Solvable potentials from below for a cosh-type well in three-dimensional hyperbolic space

(a) A particle in three-dimensional hyperbolic space of curvature −1 has H = −∇² + V with V = 2 cosh⁴r + (1/2) cosh²r (ħ²/2m = 1), where r is the distance from a fixed point. E₀ < E₁ < … are its levels among radial states. Bound the first levels from below, each by its own solvable potential, and enclose the spacing E₁ − E₀.
(b) As in (a), with V = 2 cosh⁴r + 9 cosh²r.

Bounds are rounded outwards (lower ones down, upper ones up). Percentages and bounds on E₁ − E₀ come from the rounded numbers as printed.

(a) Here ∇²ψ = ψ″ + 2ψ′ coth r, with weight sinh²r. Put y = sech²r ∈ (0, 1], so that y′ = −2y tanh r, tanh²r = 1 − y and V = 2/y² + 1/(2y).

By the min–max principle, V ≥ V₀ + C everywhere puts each level at least C above the matching level of V₀. The best V₀ can differ for each n.

Level n = 0. The Pöschl–Teller potential V₀ = −20y has levels eₙ = 1 − (3 − 2n)² for n < 3/2, and a continuum from 1. Since
  y²(V − V₀ − 147/8) = 2 + y/2 − 147y²/8 + 20y³ = (y − 3/5)²(11/2 + 20y) + (1/8)(y − 2/5)² ≥ 0
min–max gives E₀ ≥ −8 + 147/8 = 83/8.

Level n = 1. The Pöschl–Teller potential V₀ = −42y has levels eₙ = 1 − (5 − 2n)² for n < 5/2, and a continuum from 1. Since
  y²(V − V₀ − 59/2) = 2 + y/2 − 59y²/2 + 42y³ = 42y(y − 1/2)² + (25/2)(y − 2/5)² ≥ 0
min–max gives E₁ ≥ −8 + 59/2 = 43/2.

Level n = 2. The Pöschl–Teller potential V₀ = −72y has levels eₙ = 1 − (7 − 2n)² for n < 7/2, and a continuum from 1. Since
  y²(V − V₀ − 247/6) = 2 + y/2 − 247y²/6 + 72y³ = (y − 3/8)²(77/6 + 72y) + 25/128 ≥ 0
min–max gives E₂ ≥ −8 + 247/6 = 199/6.

Upper bounds. The eigenvalues of H on any two-dimensional subspace, its Ritz values, lie above E₀ and E₁ in turn. Take φ = sech⁶r and the orthogonal χ = (y − 10/13)φ. Matrix elements are taken as (g, Hh) = ∫(g′h′ + Vgh). Averaging over the normalized φ², ⟨yⁿ⁺¹⟩/⟨yⁿ⟩ = 2(n + 5)/(2n + 13), so ⟨1/y²⟩ = 33/16, ⟨1/y⟩ = 11/8, ⟨y⟩ = 10/13, ⟨y²⟩ = 8/13 and ⟨y³⟩ = 112/221. Then
  (φ, Hφ) = ⟨2/y² + 1/(2y) + 36 − 36y⟩ = 33/8 + 11/16 + 36 − 360/13 = 2729/208
  (φ, Hχ) = ⟨−20/(13y²) + 21/(13y) − 707/26 + 984y/13 − 48y²⟩ = −165/52 + 231/104 − 707/26 + 9840/169 − 384/13 = 733/1352
  (χ, Hχ) = ⟨200/(169y²) − 470/(169y) + 3808/169 − 31991y/338 + 1792y²/13 − 64y³⟩ = 825/338 − 2585/676 + 3808/169 − 159955/2197 + 14336/169 − 7168/221 = 110153/149396
  ‖χ‖² = ⟨100/169 − 20y/13 + y²⟩ = 100/169 − 200/169 + 8/13 = 4/169
The Ritz values solve (E − 2729/208)(E − 110153/3536) = 537289/43264, so E₀ ≤ 6021/272 − √((3985/442)² + 537289/43264) < 12.5 and E₁ ≤ 6021/272 + √((3985/442)² + 537289/43264) < 31.9.

So 10.3 ≤ E₀ ≤ 12.5 and 21.5 ≤ E₁ ≤ 31.9, which gives 9.0 ≤ E₁ − E₀ ≤ 21.6. Numerically (not certified) the levels are 12.28, 29.01 and 50.65, so the lower bounds 10.3, 21.5 and 33.1 miss by 12%, 45% and 105% of the first spacing.

(b) Put y = sech²r ∈ (0, 1], so that y′ = −2y tanh r, tanh²r = 1 − y and V = 2/y² + 9/y.

Level n = 0. The Pöschl–Teller potential V₀ = −30y has levels eₙ = 1 − (4 − 2n)² for n < 2, and a continuum from 1. Since
  y²(V − V₀ − 531/14) = 2 + 9y − 531y²/14 + 30y³ = (y − 7/10)²(57/14 + 30y) + 1/200 ≥ 0
min–max gives E₀ ≥ −15 + 531/14 = 321/14.

Level n = 1. The Pöschl–Teller potential V₀ = −56y has levels eₙ = 1 − (6 − 2n)² for n < 3, and a continuum from 1. Since
  y²(V − V₀ − 268/5) = 2 + 9y − 268y²/5 + 56y³ = 56y(y − 11/20)² + 8(y − 1/2)² + 3y/50 ≥ 0
min–max gives E₁ ≥ −15 + 268/5 = 193/5.

Level n = 2. The Pöschl–Teller potential V₀ = −90y has levels eₙ = 1 − (8 − 2n)² for n < 4, and a continuum from 1. Since
  y²(V − V₀ − 351/5) = 2 + 9y − 351y²/5 + 90y³ = 90y(y − 9/20)² + (54/5)(y − 41/96)² + 77/2560 ≥ 0
min–max gives E₂ ≥ −15 + 351/5 = 276/5.

Upper bounds. Take φ = sech⁶r and the orthogonal χ = (y − 10/13)φ. Averaging over the normalized φ², ⟨yⁿ⁺¹⟩/⟨yⁿ⟩ = 2(n + 5)/(2n + 13), so ⟨1/y²⟩ = 33/16, ⟨1/y⟩ = 11/8, ⟨y⟩ = 10/13, ⟨y²⟩ = 8/13 and ⟨y³⟩ = 112/221. Then
  (φ, Hφ) = ⟨2/y² + 9/y + 36 − 36y⟩ = 33/8 + 99/8 + 36 − 360/13 = 645/26
  (φ, Hχ) = ⟨−20/(13y²) − 64/(13y) − 243/13 + 984y/13 − 48y²⟩ = −165/52 − 88/13 − 243/13 + 9840/169 − 384/13 = 35/676
  (χ, Hχ) = ⟨200/(169y²) + 380/(169y) + 1598/169 − 14559y/169 + 1792y²/13 − 64y³⟩ = 825/338 + 1045/338 + 1598/169 − 145590/2197 + 14336/169 − 7168/221 = 41627/37349
  ‖χ‖² = ⟨100/169 − 20y/13 + y²⟩ = 100/169 − 200/169 + 8/13 = 4/169
The Ritz values solve (E − 645/26)(E − 41627/884) = 1225/10816, so E₀ ≤ 4889/136 − √((19697/1768)² + 1225/10816) < 24.9 and E₁ ≤ 4889/136 + √((19697/1768)² + 1225/10816) < 47.1.

So 22.9 ≤ E₀ ≤ 24.9 and 38.6 ≤ E₁ ≤ 47.1, which gives 13.7 ≤ E₁ − E₀ ≤ 24.2. Numerically (not certified) the levels are 24.53, 45.29 and 70.36, so the lower bounds 22.9, 38.6 and 55.2 miss by 7.9%, 32% and 73% of the first spacing.